Exactly solvable pieces for the spin-1/2 Heisenberg model on a six-coordinated trigonal net, J = (1, 3/4, −1)

Spins 1/2 sit on an infinite six-coordinated trigonal net. Its 3D cell has six sites (A1 to A6), and A6(0,−1,−1) is A6 shifted by (0,−1,−1) cells. Each cell's 18 bonds form three symmetry classes:
class 1, J₁ = 1: A1–A6(0,−1,−1), A1–A6(−1,−1,−1), A2–A4, A2–A4(0,−1,0), A3–A5, A3–A5(0,0,−1) (making chains)
class 2, J₂ = 3/4: A1–A2, A1–A3, A2–A3, A4–A5(1,0,0), A4–A6, A5–A6(−1,0,0) (making triangles)
class 3, J₃ = −1: A1–A2(−1,0,0), A1–A3(0,0,−1), A2–A3(0,−1,0), A4–A5(1,0,−1), A4–A6(0,−1,0), A5–A6 (making chains)
H = Σ J Sᵢ·Sⱼ counts each bond once, with ħ = 1. Bound the ground-state energy per site, e.

Decimal bounds are rounded outwards (lower ones down, upper ones up). Gaps and percentages come from the printed numbers.

Let cₖ be the mean of ⟨S·S⟩ over class k. The classes have 1, 1 and 1 bonds per site, so e = c₁ + (3/4)c₂ − c₃. An operator inequality on a small piece, averaged over its symmetry copies, constrains c₁, c₂ and c₃ in any state. Minimizing e under such constraints gives a lower bound. A piece's sites are numbered as listed, and a sum of spins shares its letter with its quantum number.

Single bonds allow −3/4 ≤ c₁, c₂, c₃ ≤ 1/4, so e ≥ −25/16, with the optimum c = (−3/4, −3/4, 1/4).

Stars.
(a) On the three-arm star {A1, A2, A6(0,−1,−1), A6(−1,−1,−1)}, K = S₂+S₃+S₄ and T = S₁+K give S₁·K = (1/2)T(T+1) − (1/2)K(K+1) − 3/8, with minimum −5/4 at (K, T) = (3/2, 1) (next −3/4 at (1/2, 0), then 1/4 at (1/2, 1)). Its bonds 1–3, 1–4 (class 1) and 1–2 (class 2) give 2c₁ + c₂ ≥ −5/4, which the last optimum's −9/4 violates.
(b) On the four-arm star {A1, A2, A3, A6(0,−1,−1), A6(−1,−1,−1)}, K = S₂+S₃+S₄+S₅ and T = S₁+K give S₁·K = (1/2)T(T+1) − (1/2)K(K+1) − 3/8, with minimum −3/2 at (K, T) = (2, 3/2) (next −1 at (1, 1/2), then 0 at (0, 1/2)). Its bonds 1–4, 1–5 (class 1) and 1–2, 1–3 (class 2) give 2c₁ + 2c₂ ≥ −3/2, which the last optimum's −3 violates.
By c₃ ≤ 1/4, (a) and (b), e = (−c₃) + (1/4)(2c₁ + c₂) + (1/4)(2c₁ + 2c₂) ≥ −1/4 − 5/16 − 3/8 = −15/16, now at c = (−1/2, −1/4, 1/4).

Simplices.
(c) On the triangle {A1, A2, A3}, T = S₁+S₂+S₃ gives S₁·S₂ + S₁·S₃ + S₂·S₃ = (1/2)T(T+1) − 9/8, with minimum −3/4 at T = 1/2 (next 3/4 at 3/2). Its three bonds of class 2 give 3c₂ ≥ −3/4, which the last optimum's −3/4 just meets.
They gain nothing, as c = (−1/2, −1/4, 1/4) still satisfies the one inequality kept for these pieces.

Complete multipartite pieces gain nothing, as c = (−1/2, −1/4, 1/4) still satisfies the one inequality kept for these pieces: 2c₁ + c₂ + c₃ ≥ −2, from equal weights on the square {A1, A1(1,0,0), A2, A6(0,−1,−1)} (opposite corners first).

Pieces with weighted inner bonds.
(d) On the 5-site piece {A1, A6(0,−1,−1), A6(−1,−1,−1), A2, A3}, K = S₄+S₅, L = S₂+S₃+K and T = S₁+L give 2S₁·L + S₄·S₅ = T(T+1) − L(L+1) + (1/2)K(K+1) − 3/2, with minimum −11/4 at (K, L, T) = (0, 1, 1/2) and (1, 2, 3/2) (next −7/4 at (1, 1, 1/2)). Its bonds 1–2, 1–3 (class 1) and 1–4, 1–5, 4–5 (class 2), counted with their weights, give 4c₁ + 5c₂ ≥ −11/4, which the last optimum's −13/4 violates.
The new optimum also rests on a piece of an earlier kind.
(e) On the two-arm star {A1, A6(0,−1,−1), A6(−1,−1,−1)}, K = S₂+S₃ and T = S₁+K give S₁·K = (1/2)T(T+1) − (1/2)K(K+1) − 3/8, with minimum −1 at (K, T) = (1, 1/2) (next 0 at (0, 1/2), then 1/2 at (1, 3/2)). Its two bonds of class 1 give 2c₁ ≥ −1, which the last optimum's −1 just meets.
By c₃ ≤ 1/4, (e) and (d), e = (−c₃) + (1/5)(2c₁) + (3/20)(4c₁ + 5c₂) ≥ −1/4 − 1/5 − 33/80 = −69/80, now at c = (−1/2, −3/20, 1/4).

Trial states give upper bounds.
Point the spins in a plane, with A1 at 0°, A2 at 75°, A3 at 260°, A4 at 185°, A5 at 35°, A6 at 10°, and turn them by 65°, 220° and 290° per cell along the three axes. Then c₁ = (1/12)cos 110° + (1/24)cos 135° + (1/24)cos 140° + (1/12)cos 155°, c₂ = (1/24)cos 75° + (1/24)cos 85° + (1/24)cos 90° + (1/24)cos 100° + (1/12)cos 175° and c₃ = (1/24)cos 10° + (1/24)cos 15° + (1/24)cos 25° + (1/24)cos 30° + (1/12)cos 35°, so e ≤ −0.4456.
Put A3, A5 and A6 down and A1, A2 and A4 up, reversing with each step along the second or third axis. Then 4 of 6, 4 of 6 and 0 of 6 bonds are antiparallel, so c = (−1/12, −1/12, 1/4) and e ≤ −19/48 < −0.3958.
On each antiparallel bond, with i up and j down, now apply exp(−2iθ SˣᵢSʸⱼ), and write s = sin θ, u = cos θ. These gates commute, and a partner of spin S shortens a site's mean spin by u^(2S). Summing 2S over a site's partners gives m = 3 (A1, A3, A4, A6) and 2 (A2, A5). With g = uᵐ⁻¹, a gated bond's ⟨S·S⟩ is multiplied by gᵢgⱼ + s(gᵢ + gⱼ), and any other's by u^(2S) for each partner that its ends don't share:
  c₁ = −(1/12)u³ − (1/12)u⁴ + (1/12)u⁵ − (1/12)su − (1/4)su²
  c₂ = −(1/12)u⁴ − (1/12)su − (1/4)su²
  c₃ = (1/6)u⁵ + (1/12)u⁶
At s = 0.29, c ≈ (−0.1656, −0.1594, 0.1978) and e ≤ −0.4829.
Or isolate the bonds {A1, A6(0,−1,−1)}, {A2, A4} and {A3, A5}, repeated in every cell. Rotation-averaged ground states make all other bonds vanish. So e ≤ (−3 × 3/4)/6 = −3/8 = −0.375.

Each row keeps the pieces above it, except in the last column. Gaps run from the exact fractions above to the −0.4829 of the gated state, relative to its magnitude.
pieces added | inequalities kept for these pieces (the strongest for each left side) | e ≥ | gap | e ≥ from these and single bonds
single bonds | 6 | −1.5625 | 224% | −1.5625
stars | 16 | −0.9375 | 94% | −0.9375
simplices | 1 | −0.9375 | 94% | −1.1875
complete multipartite pieces | 1 | −0.9375 | 94% | −1.5625
pieces with weighted inner bonds | 13 | −0.8625 | 79% | −0.9625
The last column also rests on:
  for simplices, e = c₁ + (−c₃) + (1/4)(3c₂) ≥ −3/4 − 1/4 − 3/16 = −19/16
  for pieces with weighted inner bonds, e = (2/5)c₁ + (−c₃) + (3/20)(4c₁ + 5c₂) ≥ −3/10 − 1/4 − 33/80 = −77/80
Of the inequalities kept in all rows together, 25 aren't printed above, as no bound in the table needs them.

So −0.8625 ≤ e ≤ −0.4829. The gated state leaves slack 0.0522 in c₃ ≤ 1/4, 0.6688 in (e) and 1.2906 in (d). Multiplied by 1, 1/5 and 3/20, that is 14%, 35% and 51% of the gap of 0.3796. With e ≤ −0.4829, single bonds and the lettered inequalities force −0.500 ≤ c₁ ≤ −0.045; c₂ ≥ −0.250; c₃ ≥ −0.130.

Varying J₂ alone needs no new inequality. The bound is then a broken line:
J₂ | optimal c | e ≥
0 to 5/4 | (−1/2, −3/20, 1/4) | −3/4 − (3/20)J₂
5/4 to 2 | (−3/8, −1/4, 1/4) | −5/8 − (1/4)J₂